The critical coupling of a confined well on the line

(a) A particle on the line is kept in |x| < 1, with ψ = 0 at |x| = 1. It has H = p² − λv, with ħ = 1 and v = 1 + |x|. Enclose the coupling λ₁ above which it has a negative level.
(b) Enclose the coupling λ₁ above which it has a negative level among odd states. The rest is as in (a).

Bounds are rounded outwards (lower ones down, upper ones up), and β is rounded up. Gaps and percentages come from the rounded numbers as printed.

(a) The lowest state f is even, so work on 0 < x < 1. The wall sets f(1) = 0. Let G invert f ↦ −f″; here Gxⁿ = (1 − xⁿ⁺²)/((n + 1)(n + 2)). Then 1/λ₁ is the top eigenvalue of the positive Birman–Schwinger operator K = Gv. The trace of K is (Gv)(0) = 1/2 + 1/6 = 2/3, so λ₁ ≥ 3/2 = 1.5.

For f > 0 and g = Kf, −g″ = vf, so Barta's inequality and the Rayleigh quotient of g give inf f/g ≤ λ₁ ≤ ∫vfg/∫vg². Integrals use ∫xⁿ = 1/(n + 1) with the weight.

With f = 1 − x², vf = 1 + x − x² − x³ and g = (1/60)h, where h = 32 − 30x² − 10x³ + 5x⁴ + 3x⁵.
  (32 + 32x + 2x² − 8x³ − 3x⁴)(f/g − 937/500) = 4/125 + 4x/125 − 937x²/250 + 1874x³/125 + 2811x⁴/500 = (x − 1/6)²(90567/86000 + 8433x/500 + 2811x²/500) + (343/516)(x − 9/140)² ≥ 0
  ∫vfh = 32 + 16 − 62/3 − 18 + 5 + 8 + 8/7 − 1 − 1/3 = 155/7
  ∫vh² = 1024 + 512 − 640 − 640 + 116 + 1006/3 + 592/7 − 60 − 35 − 1/2 + 39/11 + 3/4 = 647447/924
So λ₁ ≥ 937/500 = 1.874 and λ₁ ≤ 60·(155/7)/(647447/924) < 1.896063.

By the trace, K's other eigenvalues are at most 2/3 − 647447/1227600 ≤ 0.14 = β. This f has ∫vf² = 1 + 1/2 − 2/3 − 1/2 + 1/5 + 1/6 = 7/10, and Temple's inequality for K gives λ₁ ≥ (∫vfg − β∫vf²)/(∫vg² − β∫vfg) = (31/84 − 0.14·(7/10))/(647447/3326400 − 0.14·(31/84)) > 1.895805.

So 1.895805 ≤ λ₁ ≤ 1.896063, a gap of 0.014% of λ₁ itself. Numerically (uncertified) λ₁ ≈ 1.8959739. On the same scale the lower bounds 1.500000, 1.874000 and 1.895805 miss it by 21%, 1.2% and 0.0089%, and the upper by 0.0047%.

(b) Writing ψ = xf(|x|) makes f a radial function in 3 dimensions, with ∇²f = f″ + 2f′/x and weight x². Below, x stands for |x|. Let G invert f ↦ −∇²f; here Gxⁿ = (1 − xⁿ⁺²)/((n + 2)(n + 3)). The trace of K is (Gv)(0) = 1/6 + 1/12 = 1/4, so λ₁ ≥ 4.

For f > 0 and g = Kf, −∇²g = vf, so Barta's inequality and the Rayleigh quotient of g give inf f/g ≤ λ₁ ≤ ∫vfg/∫vg². Integrals use ∫xⁿ = 1/(n + 3) with the weight.

With f = 1 − x², vf = 1 + x − x² − x³ and g = (1/60)h, where h = 10 − 10x² − 5x³ + 3x⁴ + 2x⁵.
  (10 + 10x − 5x³ − 2x⁴)(f/g − 6) = 30x³ + 12x⁴ ≥ 0
  ∫vfh = 10/3 + 5/2 − 4 − 25/6 + 8/7 + 5/2 + 4/9 − 1/2 − 2/11 = 743/693
  ∫vh² = 100/3 + 25 − 40 − 50 + 60/7 + 75/2 + 35/3 − 21/2 − 81/11 + 1/12 + 16/13 + 2/7 = 117809/12012
So λ₁ ≥ 6 and λ₁ ≤ 60·(743/693)/(117809/12012) < 6.560.

By the trace, K's other eigenvalues are at most 1/4 − 117809/772720 ≤ 0.098 = β. This f has ∫vf² = 1/3 + 1/4 − 2/5 − 1/3 + 1/7 + 1/8 = 33/280, and Temple's inequality for K gives λ₁ ≥ (∫vfg − β∫vf²)/(∫vg² − β∫vfg) = (743/41580 − 0.098·(33/280))/(117809/43243200 − 0.098·(743/41580)) > 6.493.

So 6.493 ≤ λ₁ ≤ 6.560, a gap of 1.0% of λ₁ itself. Numerically (uncertified) λ₁ ≈ 6.5484. On the same scale the lower bounds 4.000, 6.000 and 6.493 miss it by 39%, 8.4% and 0.85%, and the upper by 0.18%.